Four particles on a line with contact forces, of masses 1, 1, 1 and 1

In the 1D continuum (ħ = 1), four particles with masses 1, 1, 1 and 1 have
H = p₁²/2 + p₂²/2 + p₃²/2 + p₄²/2 − δ(x₁₂) − 3δ(x₁₃) − 2δ(x₁₄) − 6δ(x₂₃) − 4δ(x₂₄) − 2δ(x₃₄).
E is the bottom of the spectrum at zero total momentum, with no exchange symmetry imposed. Here xᵢⱼ = xᵢ − xⱼ.

Final and intermediate bounds are rounded outwards (lower ones down, upper ones up). Percentage gaps come from the printed bounds.

1. Pairs. If the momentum k is conjugate to a separation x, the lowest level of ak² − gδ(x) is −g²/(4a). A sum of such terms is at least the sum of their minima, and repulsions can be dropped. If each particle splits its kinetic energy equally among its pairs, they get a = 1/3, 1/3, 1/3, 1/3, 1/3, 1/3, and E ≥ −(1/(1/3) + 9/(1/3) + 2·4/(1/3) + 36/(1/3) + 16/(1/3))/4 = −52.5.

2. Local energy. The kinks of ψ = exp(−(1/2)(|x₁₂| + 3|x₁₃| + 2|x₁₄| + 6|x₂₃| + 4|x₂₄| + 2|x₃₄|)) cancel every δ. With the particles in a given order, ψ decays along each gap at a rate that sums the coefficients across it. Let Q = Σ (change of rate at a particle)²/(its mass). With rates in units of 1/2, Hψ/ψ = −(1/8)Q. Up to symmetry the orders are
1234: rates 6, 15, 8; Q = 6² + 9² + 7² + 8² = 230
1243: rates 6, 15, 11; Q = 6² + 9² + 4² + 11² = 254
1324: rates 6, 11, 8; Q = 6² + 5² + 3² + 8² = 134
1342: rates 6, 11, 11; Q = 6² + 5² + 11² = 182
1423: rates 6, 10, 11; Q = 6² + 4² + 1² + 11² = 174
1432: rates 6, 10, 11; Q = 6² + 4² + 1² + 11² = 174
2134: rates 11, 15, 8; Q = 11² + 4² + 7² + 8² = 250
2143: rates 11, 15, 11; Q = 11² + 4² + 4² + 11² = 274
2314: rates 11, 10, 8; Q = 11² + 1² + 2² + 8² = 190
2413: rates 11, 11, 11; Q = 11² + 11² = 242
3124: rates 11, 11, 8; Q = 11² + 3² + 8² = 194
3214: rates 11, 10, 8; Q = 11² + 1² + 2² + 8² = 190
By Barta's inequality the worst order, 2143, gives E ≥ −(1/8)·274 = −34.25.

3. The same ψ as a trial state. An order's weight is its relative multiplicity (1 unless marked) over the product of its rates:
Σ weights = 1/720 + 1/990 + 1/528 + 1/726 + 1/660 + 1/660 + 1/1320 + 1/1815 + 1/880 + 1/1331 + 1/968 + 1/880 = 337/23958 ≤ 0.014067,
Σ weights·Q = 230/720 + 254/990 + 134/528 + 182/726 + 174/660 + 174/660 + 250/1320 + 274/1815 + 190/880 + 242/1331 + 194/968 + 190/880 = 3008/1089 ≥ 2.7621,
so E ≤ −(1/8)·2.7621/0.014067 ≤ −24.54.

Result: −34.25 ≤ E ≤ −24.54. Relative to the trial state's total binding, 24.54, the gaps are 114% (equal shares) and 39.6% (local energy). Orders equivalent to 2143 hold 3.9% of ψ², and those equivalent to 1324, with the largest weight, hold 13.5%.

The same argument bounds each pair of fragments. Their largest Q add up to one of these values, each shown for one split:
234 and 1: 10² + 2² + 8² = 168
134 and 2: 5² + 5² = 50
124 and 3: 5² + 1² + 6² = 62
123 and 4: 7² + 2² + 9² = 134
34 and 12: 2² + 2² + 1² + 1² = 10
23 and 14: 6² + 6² + 2² + 2² = 80
So the break-up threshold is at least −(1/8)·168 = −21, and the cluster is bound by at least 3.54.

Second case. Four particles with masses 1, 1, 1 and 1 have
H = p₁²/2 + p₂²/2 + p₃²/2 + p₄²/2 − 6δ(x₁₂) − 6δ(x₁₃) − 2δ(x₁₄) + δ(x₂₃) − 6δ(x₂₄) − 6δ(x₃₄).

1. Pairs. If each particle splits its kinetic energy equally among its attractive pairs, they get a = 5/12, 5/12, 1/3, 5/12, 5/12, and E ≥ −(4·36/(5/12) + 4/(1/3))/4 = −89.4.

2. Local energy. The kinks of ψ = exp(−(1/2)(6|x₁₂| + 6|x₁₃| + 2|x₁₄| − |x₂₃| + 6|x₂₄| + 6|x₃₄|)) cancel every δ. With rates in units of 1/2, Hψ/ψ = −(1/8)Q. Up to symmetry, with relative multiplicities marked ×, the orders are
1234: rates 14, 13, 14; Q = 14² + 1² + 1² + 14² = 394
1243 (×2): rates 14, 13, 11; Q = 14² + 1² + 2² + 11² = 322
1423 (×2): rates 14, 24, 11; Q = 14² + 10² + 13² + 11² = 586
2143: rates 11, 13, 11; Q = 11² + 2² + 2² + 11² = 250
By Barta's inequality the worst order, 1423, gives E ≥ −(1/8)·586 = −73.25.

3. The same ψ as a trial state.
Σ weights = 1/2548 + 2/2002 + 2/3696 + 1/1573 ≤ 0.0025684,
Σ weights·Q = 394/2548 + 644/2002 + 1172/3696 + 250/1573 ≥ 0.95234,
so E ≤ −(1/8)·0.95234/0.0025684 ≤ −46.34.

Result: −73.25 ≤ E ≤ −46.34. Relative to the trial state's total binding, 46.34, the gaps are 92.9% (equal shares) and 58.1% (local energy). Orders equivalent to 1423 hold 21.1% of ψ², and those equivalent to 1243, with the largest weight, hold 38.9%.

The same argument bounds each pair of fragments. Their largest Q (0 for one without attraction) add up to one of these values, each shown for one split:
234 and 1: 5² + 7² + 12² = 218
134 and 2: 8² + 4² + 12² = 224
34 and 12: 6² + 6² + 6² + 6² = 144
23 and 14: 2² + 2² = 8
So the break-up threshold is at least −(1/8)·224 = −28, and the cluster is bound by at least 18.34.

Third case. Four particles with masses 1, 1, 1 and 1 have
H = p₁²/2 + p₂²/2 + p₃²/2 + p₄²/2 − δ(x₁₂) − δ(x₁₃) − 2δ(x₁₄) − δ(x₂₃) − 2δ(x₂₄) − δ(x₃₄).

1. Pairs. If each particle splits its kinetic energy equally among its pairs, they get a = 1/3, 1/3, 1/3, 1/3, 1/3, 1/3, and E ≥ −(4/(1/3) + 2·4/(1/3))/4 = −9.

2. Local energy. The kinks of ψ = exp(−(1/2)(|x₁₂| + |x₁₃| + 2|x₁₄| + |x₂₃| + 2|x₂₄| + |x₃₄|)) cancel every δ. With rates in units of 1/2, Hψ/ψ = −(1/8)Q. Up to symmetry the orders are
1234: rates 4, 6, 5; Q = 4² + 2² + 1² + 5² = 46
1243: rates 4, 6, 3; Q = 4² + 2² + 3² + 3² = 38
1324: rates 4, 5, 5; Q = 4² + 1² + 5² = 42
1342: rates 4, 5, 4; Q = 4² + 1² + 1² + 4² = 34
1423: rates 4, 5, 3; Q = 4² + 1² + 2² + 3² = 30
3124: rates 3, 5, 5; Q = 3² + 2² + 5² = 38
By Barta's inequality the worst order, 1234, gives E ≥ −(1/8)·46 = −5.75.

3. The same ψ as a trial state.
Σ weights = 1/120 + 1/72 + 1/100 + 1/80 + 1/60 + 1/75 = 269/3600 ≤ 0.074723,
Σ weights·Q = 46/120 + 38/72 + 42/100 + 34/80 + 30/60 + 38/75 = 4973/1800 ≥ 2.7627,
so E ≤ −(1/8)·2.7627/0.074723 ≤ −4.621.

Result: −5.75 ≤ E ≤ −4.621. Relative to the trial state's total binding, 4.621, the gaps are 94.8% (equal shares) and 24.4% (local energy). Orders equivalent to 1234 hold 11.2% of ψ², and those equivalent to 1423, with the largest weight, hold 22.3%.

The same argument bounds each pair of fragments. Their largest Q add up to one of these values, each shown for one split:
234 and 1: 3² + 3² = 18
124 and 3: 3² + 1² + 4² = 26
123 and 4: 2² + 2² = 8
34 and 12: 1² + 1² + 1² + 1² = 4
24 and 13: 2² + 2² + 1² + 1² = 10
So the break-up threshold is at least −(1/8)·26 = −3.25, and the cluster is bound by at least 1.371.